Ground state of 22 particles with the inverse-cube repulsion 1/r³ on a hemisphere

22 identical classical particles lie on the part z ≥ 0 of the sphere ρ² + z² = 1 (ρ is the distance from the z axis). Each of the 231 pairs adds v = 1/r³, with r the straight-line distance. Enclose the lowest energy E₀ over all configurations.

Bounds, including the cost of any other n, are rounded outwards (lower ones down, upper ones up). Gaps come from the printed bounds.

The tangent in r² at r = 1.45 gives v ≥ 0.82004 − 0.23402r² (rounded outwards). All points lie in a ball of squared radius 1, so Σ_pairs r² ≤ 484, and E₀ ≥ 76. A regular 22-gon at ρ = 1 has the distances 0.285, 0.563, 0.831, 1.081, 1.31, 1.511, 1.683, 1.819, 1.919, 1.98, 2. Unrounded, they give v = 43.37, 5.590, 1.744, 0.7910, 0.4451, 0.2896, 0.2100, 0.1661, 0.1415, 0.1289, 0.1250, so E₀ ≤ 1165.

The best of 600 numerical descents (point group Cs), with its particles grouped by place on the meridian, and with distances and energies from the unrounded positions:
particles | ρ | z | azimuths φ (°) | nearest r | Σv within
3 | 0.365 | 0.931 | 70 191 311 | 0.62 to 0.63 | 11.85744
8 | 0.78 to 0.84 | 0.54 to 0.63 | 41 86 131 175 221 265 311 356 | 0.6 to 0.62 | 40.78302
11 | 1 | 0 | 0 32 65 99 131 163 196 229 262 294 328 | 0.55 to 0.57 | 76.72411
Pairs between rows add 43.66055 (1 with 2), 13.34152 (1 with 3), 89.04343 (2 with 3). The total, verified and rounded up, gives E₀ ≤ 275.42.

Let K(x, x′) = Σ_m K_m(s, s′) cos m(φ − φ′), s being the place on the meridian. If each K_m is a positive semidefinite form in a few functions of s, then Σ_ij K, with i = j included, is a sum of squares. Subtracting it and sharing the one-body terms among the pairs gives E₀ ≥ 231 min [v − 2K(x, x′) + W(x) + W(x′)] with W = −K(x, x)/21. With functions adapted to the trial configuration above, a semidefinite program picks K at sampled positions, and the minimum is then bounded rigorously on small cells that cover all positions. Its dual, the relaxed optimum, is a pair distribution that no configuration need have. The table gives its (uncertified) particle count and mean z in zones cut midway between the rows above. Gaps are relative to 22a|v′(a)| = 330, with a = 0.585 the median nearest distance.
functions for m = 0, 1, … | relaxed optimum | lower bound | gap | seconds
4 2 2 1 | 2.93 at 0.86, 2.86 at 0.72, 16.21 at 0.02 | 169 | 32% | 5.8
5 3 3 2 1 1 | 1.13 at 0.98, 7.19 at 0.67, 13.68 at ≈0 | 214.9 | 18% | 5.7
6 5 4 4 3 2 2 2 1 | 2.74 at 0.93, 8.03 at 0.59, 11.23 at ≈0 | 268.64 | 2.1% | 8.5
9 7 6 6 5 5 4 4 3 2 2 1 1 | 3.18 at 0.92, 8 at 0.57, 10.82 at ≈0 | 274.51 | 0.28% | 14
11 10 9 8 8 7 7 6 6 5 5 4 3 3 2 2 1 1 | 3.09 at 0.93, 8 at 0.57, 10.91 at ≈0 | 275.00 | 0.13% | 18

A harmonic costs nothing on a thin ring where its own sum vanishes. On the trial's largest row, the unrounded angles give Σ_ij cos m(φ − φ′) = 1×10⁻⁵, 1×10⁻⁵, 0.02, 2×10⁻⁶, 0.004, 0.005, 1×10⁻⁵, 0.14, 0.0005, 0.001, 120.43, 0.002, 0.0002, 0.44 for m = 1 to 14. Of the best kernel's gap of 0.42 (with shares from unrounded values), 26% is the trial's Σ_ij K, led by m = 8 (16%) and m = 5 (3%). Passing from sampled positions to whole cells loses 55%, and the rest is pairs above the minimum.

The number n of particles with z > cos(13π/32) ≈ 0.29 is 11 in the trial and 11.09 in the best kernel's relaxed optimum. Once n is fixed, pairs with two, one or no particles there can have separate minima. For n = 11 a new kernel gives 55 × 1.12082 + 121 × 1.19232 + 55 × 1.25786 ≥ 275.09. One more kernel is made for n = 0 to 10 together and one for n = 12 to 22 together (84 s in all), and each n takes the best bound from any kernel, the earlier ones included:
n | E, at least
0 to 8 | 292.45
9 | 286.32
10 | 279.86
11 | 275.09
12 | 277.05
13 | 281.12
14 to 22 | 285.04
Every ground state thus has n = 11, and any other n costs at least 1.6 more. In all, 275.09 ≤ E₀ ≤ 275.42, a gap of 0.10% against the tangent's 60%.